Casimir bounds for spins 1 on a strip of 5 edge-sharing triangles

All 7 sites have spin s = 1. H = Σ J Sᵢ·Sⱼ over 11 bonds:
J = 3 on 1–2, 2–3, 3–4, 4–5, 5–6, 6–7
J = 1 on 1–3, 2–4, 3–5, 4–6, 5–7
Bound E₀, the lowest of its 2187 energies, by splitting H into solvable pieces.

Bounds are rounded outwards (lower ones down, upper ones up). Gaps, the slack and its shares come from the printed numbers.

If H is a sum of pieces, E₀ is at least the sum of their lowest eigenvalues. S(A) sums the spins on the sites A, so S(A)² = Σ s(s+1) + 2Σ Sᵢ·Sⱼ. Two such spins of sizes a and b, coupled to c (written a ⊗ b → c), have S(A)·S(B) = [c(c+1) − a(a+1) − b(b+1)]/2. Images are under (1 7)(2 6)(3 5).

Minimizing each bond, E₀ ≥ −6×3×1×(1 + 1) − 5×1×(1 + 1) = −46. That would need S₃·S(1,2,4,5) = −4×2 = −8, below its minimum −5.

A star is a site with some of its neighbours. A linear program shares the couplings among stars:
  0.5 S₃·S(1,2,4,5) ≥ −0.5×1×(4 + 1) = −2.5; likewise S₅·S(3,4,6,7)
  S₂·S(1,3,4) ≥ −1×(3 + 1) = −4; likewise S₆·S(4,5,7)
  0.5 S₁·S(2,3) ≥ −0.5×1×(2 + 1) = −1.5; likewise S₇·S(5,6)
  1.5 S₂·S(1,3) ≥ −1.5×1×(2 + 1) = −4.5; likewise S₆·S(5,7)
  2.5 S₄·S(3,5) ≥ −2.5×1×(2 + 1) = −7.5
Pairs in several pieces get their full J: 1.5 + 1 + 0.5 = 3 on 1–2, 2–3; 2×0.5 = 1 on 1–3, 3–5; 2.5 + 0.5 = 3 on 3–4 (and pairs equivalent by symmetry). So E₀ ≥ −2×2.5 − 2×4 − 2×1.5 − 2×4.5 − 7.5 = −32.5. No weights do better: ⟨Sᵢ·Sⱼ⟩ = −2 on 1–2, 6–7; −1 on 1–3, 2–3, 2–4, 4–6, 5–6, 5–7; −1.5 on 3–4, 3–5, 4–5 obeys all such inequalities at this energy. But it makes S(3,4,5)² = 6 + 2×(−3×1.5) = −3, below its minimum 0.

Adding triangles:
  0.5 S(1,2,3)² ≥ 0; likewise S(5,6,7)²
  S₂·S(1,3) ≥ −1×(2 + 1) = −3; likewise S₆·S(5,7)
  0.5 S(2,3,4)² ≥ 0; likewise S(4,5,6)²
  0.5 S(3,4,5)² ≥ 0
  S₄·S(3,5) ≥ −1×(2 + 1) = −3
  S₁·S₂ ≥ −1×(1 + 1) = −2; likewise S₆·S₇
Pairs in several pieces get their full J: 3×1 = 3 on 1–2, 2–3, 3–4 (and pairs equivalent by symmetry). Subtract the squares' s(s+1) terms, 7.5×2 = 15. So E₀ ≥ −2×3 − 3 − 2×2 − 15 = −28. Bicliques such as S(1,4)·S(2,3) gain nothing.

S(A)², S(B)² and S(A)·S(B) commute, so mixed pieces are solvable too, bonded or not:
  S₂·S(1,3,4) + 0.25 S(1,3,4)² is least at 1 ⊗ 2 → 1: (−3) + 0.25×6 = −1.5 [2 images]
  −0.5 S₁·S(3,4) + 0.25 S(3,4)² is least at 1 ⊗ 1 → 2: −0.5×1 + 0.25×2 = 0 [2 images]
  2 S₂·S(1,3) + 0.5 S(1,3)² is least at 1 ⊗ 2 → 1: 2×(−3) + 0.5×6 = −3 [2 images]
  2 S₄·S(3,5) + 0.5 S(3,5)² is least at 1 ⊗ 2 → 1: 2×(−3) + 0.5×6 = −3
Pairs in several pieces get their full J: 2 + 1 = 3 on 1–2, 2–3; 1 + 0.5 − 0.5 = 1 on 1–3; 0.5 − 0.5 = 0 on 1–4; 2 + 2×0.5 = 3 on 3–4 (and pairs equivalent by symmetry). Subtract the squares' s(s+1) terms, 5.5×2 = 11. So E₀ ≥ −2×1.5 − 2×3 − 3 − 11 = −23.

Any state's mean energy bounds E₀ from above. A collinear state with 2, 4, 6 down frustrates 1–3, 2–4, 3–5, 4–6, 5–7 and gives −6×3 + 5×1 = −13. In a coupled state Sᵢ acts as gᵢS(A) (projection theorem), with g = 1 at first. Joining A to B adds the energy K times the product S(A)·S(B), where K = Σ J gᵢgⱼ over the bonds between them:
  Align S(5,7) to 2: g = 1/2, inner bonds 1×1 = 1.
  S(5,7) with S₆, 2 ⊗ 1 → 1: product (2 − 6 − 2)/2 = −3, K = 2×3×(1/2) = 3, energy −9; g scales by (6 − 3)/2 = 3/2 and −1/2.
  S₃ with S(5,6,7), 1 ⊗ 1 → 2: product (6 − 2 − 2)/2 = 1, K = 1×(3/4) = 0.75, energy 0.75; g scales by 1/2 and 1/2.
  S(3,5,6,7) with S₄, 2 ⊗ 1 → 1: product (2 − 6 − 2)/2 = −3, K = 3×(1/2) + 3×(3/8) + 1×(−1/4) = 2.375, energy −7.125; g scales by (6 − 3)/2 = 3/2 and −1/2.
  S₁ with S(3…7), 1 ⊗ 1 → 2: product (6 − 2 − 2)/2 = 1, K = 1×(3/4) = 0.75, energy 0.75; g scales by 1/2 and 1/2.
  S(1,3…7) with S₂, 2 ⊗ 1 → 1: product (2 − 6 − 2)/2 = −3, K = 3×(1/2) + 3×(3/8) + 1×(−1/4) = 2.375, energy −7.125.
So E₀ ≤ 1 − 9 + 2×0.75 − 2×7.125 = −20.75, with S = 1.

method | certified E₀ | relative gap to −22.2830
11 bonds | ≥ −46.000 | 106%
+ 43 stars | ≥ −32.500 | 46%
+ 5 triangles | ≥ −28.000 | 26%
+ 4 bicliques | ≥ −28.000 | 26%
7 pieces as above | ≥ −23.000 | 3.2%
SDP, ⟨O†O⟩ ≥ 0 for O linear in the spins (12 moments, <0.1 s) | ≥ −26.661 | 20%
SDP, O quadratic (135 moments, <0.1 s) | ≥ −22.598 | 1.4%
collinear | ≤ −13.000 | 42%
coupled | ≤ −20.750 | 6.9%
diagonalization (blocks ≤ 105, <0.1 s) | −22.2831 to −22.2830 | 0

Uncertified ⟨Sᵢ·Sⱼ⟩, averaged over images, in the ground state (coupled state in brackets): −1.565 (−1.500) on 1–2, 0.562 (0.875) on 1–3, −1.182 (−1.313) on 2–3, 0.285 (0.750) on 2–4, −1.289 (−1.313) on 3–4, 0.233 (0.750) on 3–5. The last split's slack, −22.283 + 23 = 0.717, divides among its pieces by how far their means in that state (from unrounded correlations) exceed their minima:
piece | mean | minimum | share with images
S₂·S(1,3,4) + 0.25 S(1,3,4)² | −1.323 | −1.5 | 49%
−0.5 S₁·S(3,4) + 0.25 S(3,4)² | 0.073 | 0 | 20%
2 S₂·S(1,3) + 0.5 S(1,3)² | −2.930 | −3 | 20%
2 S₄·S(3,5) + 0.5 S(3,5)² | −2.922 | −3 | 11%

Diagonalization finds S = 0 for the ground state, not the coupled state's 1. It puts other total spins, led by 1, above −22.2800, so at least 0.003 higher.